Checking a proposed bound for the XY model in a field on an open chain of three sites

Each site has a spin ½ with Pauli matrices X, Y, Z, and a string is a product of these. A bound on the lowest eigenvalue E₀ is claimed by adding the numbered lines. Is the proof sound, and is the claim true?
  (a) H = −X₁X₂ − X₂X₃ − 2Y₁Y₂ − 2Y₂Y₃ − X₁ − X₂ − X₃
    (1) −X₂ ≥ −1
    (2) −X₁X₂ ≥ −1
    (3) −X₁ − 2Y₁Y₂ − X₂X₃ ≥ −√6, as these anticommute
    (4) −X₃ − 2Y₂Y₃ ≥ −√5, as these anticommute
    Claim: E₀ ≥ −2 − √5 − √6
  (b) H = −2X₁X₂ − 2X₂X₃ − Y₁Y₂ − Y₂Y₃ − 2Z₁ − 2Z₂ − 2Z₃
    (1) −2Z₁ − 2X₁X₂ − 2Z₂ ≥ −2√3, as these anticommute
    (2) −Y₁Y₂ − 2X₂X₃ ≥ −√5, as these anticommute
    (3) −2Z₃ − Y₂Y₃ ≥ −√5, as these anticommute
    Claim: E₀ ≥ −2√3 − 2√5
  (c) H = 3X₁X₂ + 3X₂X₃ + 2Y₁Y₂ + 2Y₂Y₃ − Z₁ − Z₂ − Z₃
    (1) −Z₁ + 3X₁X₂ ≥ −3, as when one string is ±1 the rest have mean 0
    (2) −Z₂ + 2Y₁Y₂ + 3X₂X₃ ≥ −3, as when one string is ±1 the rest have mean 0
    (3) −Z₃ + 2Y₂Y₃ ≥ −2, as when one string is ±1 the rest have mean 0
    Claim: E₀ ≥ −8

Proved bounds are rounded outwards (lower ones down, upper ones up). Percentages come from the rounded numbers as printed.

(a) Line by line:
(1) (−X₂)² = 1, so the minimum is −1.
(2) (−X₁X₂)² = 1, so the minimum is −1.
(3) X₁ and X₂X₃ commute, and leave the cross term 2(−X₁)(−X₂X₃) = 2X₁X₂X₃. The square is 6 + 2X₁X₂X₃, so the minimum is −2√2, not −√6.
(4) (−X₃ − 2Y₂Y₃)² = 5, so the minimum is −√5.
The left sides add up to H. With line (3) corrected, the argument proves only E₀ ≥ −1 − 1 − 2√2 − √5 = −2 − 2√2 − √5 ≥ −7.0645, against the claimed −2 − √5 − √6 ≈ −6.6856.

For an upper bound, take the state (unnormalized, with Z = 1 on ↑):
  |↑↑↑⟩ + 4|↑↑↓⟩ + 5|↑↓↑⟩ + 4|↑↓↓⟩ + 4|↓↑↑⟩ + 5|↓↑↓⟩ + 4|↓↓↑⟩ + |↓↓↓⟩ on sites 1, 2 and 3, with ⟨X₁⟩ = ⟨X₃⟩ = ⟨X₁X₂⟩ = ⟨X₂X₃⟩ = 24/29, ⟨X₂⟩ = 21/29, ⟨Y₁Y₂⟩ = ⟨Y₂Y₃⟩ = 16/29
This gives ⟨H⟩ = −24/29 − 24/29 − 2·(16/29) − 2·(16/29) − 24/29 − 21/29 − 24/29 = −181/29 ≤ −6.2413. That does not contradict the claim.

On any set of mutually anticommuting strings P, Σ⟨P⟩² ≤ 1, because the operator Σ⟨P⟩P has the mean Σ⟨P⟩² and squares to that same number. These inequalities can be added with weights. The weighted sets
  2 × {Y₁Y₂, X₁}
  1 × {Y₁Y₂, X₂}
  2 × {X₂X₃, Y₁Y₂}
  2 × {X₁X₂, Y₂Y₃}
  1 × {Y₂Y₃, X₂}
  2 × {Y₂Y₃, X₃}
add up to 2⟨X₁X₂⟩² + 2⟨X₂X₃⟩² + 5⟨Y₁Y₂⟩² + 5⟨Y₂Y₃⟩² + 2⟨X₁⟩² + 2⟨X₂⟩² + 2⟨X₃⟩² ≤ 10. By Cauchy–Schwarz, with each squared coupling divided by its coefficient in that sum,
  ⟨H⟩² ≤ 10·(1/2 + 1/2 + 4/5 + 4/5 + 1/2 + 1/2 + 1/2) = 41,
so E₀ ≥ −√41 ≥ −6.4032. The claim is true, though its proof was not sound.

Hence −6.4032 ≤ E₀ ≤ −6.2413, a gap of 2.6% of the trial energy's depth below the spectrum's mean (at 0). Numerically (uncertified) E₀ ≈ −6.2524, so the lower bound has 93% of the slack.

(b) Line by line:
(1) Z₁ and Z₂ commute, and leave the cross term 2(−2Z₁)(−2Z₂) = 8Z₁Z₂. The square is 12 + 8Z₁Z₂, so the minimum is −2√5, not −2√3.
(2) (−Y₁Y₂ − 2X₂X₃)² = 5, so the minimum is −√5.
(3) (−2Z₃ − Y₂Y₃)² = 5, so the minimum is −√5.
The left sides add up to H. With line (1) corrected, the argument proves only E₀ ≥ −2√5 − √5 − √5 = −4√5 ≥ −8.9443, against the claimed −2√3 − 2√5 ≈ −7.9362.

For an upper bound, take the state:
  5|↑↑↓⟩ + 7|↑↓↑⟩ + 5|↓↑↑⟩ + |↓↓↓⟩ on sites 1, 2 and 3, with ⟨Z₁⟩ = ⟨Z₃⟩ = 12/25, ⟨Z₂⟩ = 0, ⟨X₁X₂⟩ = ⟨X₂X₃⟩ = 4/5, ⟨Y₁Y₂⟩ = ⟨Y₂Y₃⟩ = 3/5
This gives ⟨H⟩ = −2·(4/5) − 2·(4/5) − 3/5 − 3/5 − 2·(12/25) − 2·(12/25) = −6.32. That does not contradict the claim.

The weighted sets
  4 × {X₁X₂, Z₁}
  3 × {X₂X₃, Y₁Y₂, Z₂}
  3 × {X₂X₃, Z₃}
  2 × {X₁X₂, Y₂Y₃, Z₂}
  1 × {Y₂Y₃, Z₃}
add up to 6⟨X₁X₂⟩² + 6⟨X₂X₃⟩² + 3⟨Y₁Y₂⟩² + 3⟨Y₂Y₃⟩² + 4⟨Z₁⟩² + 5⟨Z₂⟩² + 4⟨Z₃⟩² ≤ 13. By Cauchy–Schwarz,
  ⟨H⟩² ≤ 13·(4/6 + 4/6 + 1/3 + 1/3 + 4/4 + 4/5 + 4/4) = 312/5,
so E₀ ≥ −7.8994. The claim is true, though its proof was not sound.

Hence −7.8994 ≤ E₀ ≤ −6.32, a gap of 25% of the trial energy's depth below the spectrum's mean (at 0). Numerically E₀ ≈ −6.3246, so the lower bound has over 99% of the slack.

(c) Line by line:
(1) (−Z₁ + 3X₁X₂)² = 10, so the minimum is −√10, not −3. It is reached where no one string is ±1.
(2) (−Z₂ + 2Y₁Y₂ + 3X₂X₃)² = 14, so the minimum is −√14, not −3. It is reached where no one string is ±1.
(3) (−Z₃ + 2Y₂Y₃)² = 5, so the minimum is −√5, not −2. It is reached where no one string is ±1.
The left sides add up to H. With lines (1), (2) and (3) corrected, the argument proves only E₀ ≥ −√10 − √14 − √5 = −√5 − √10 − √14 ≥ −9.1401, against the claimed −8.

For an upper bound, take the state:
  5|↑↑↓⟩ − 7|↑↓↑⟩ + 5|↓↑↑⟩ − |↓↓↓⟩ on sites 1, 2 and 3, with ⟨Z₁⟩ = ⟨Z₃⟩ = 12/25, ⟨Z₂⟩ = 0, ⟨X₁X₂⟩ = ⟨X₂X₃⟩ = −4/5, ⟨Y₁Y₂⟩ = ⟨Y₂Y₃⟩ = −3/5
This gives ⟨H⟩ = 3·(−4/5) + 3·(−4/5) + 2·(−3/5) + 2·(−3/5) − 12/25 − 12/25 = −8.16. That is below the claimed bound, so the claim is false.

Hence −9.1401 ≤ E₀ ≤ −8.16, a gap of 12% of the trial energy's depth below the spectrum's mean (at 0). Numerically E₀ ≈ −8.1612, so the lower bound has over 99% of the slack.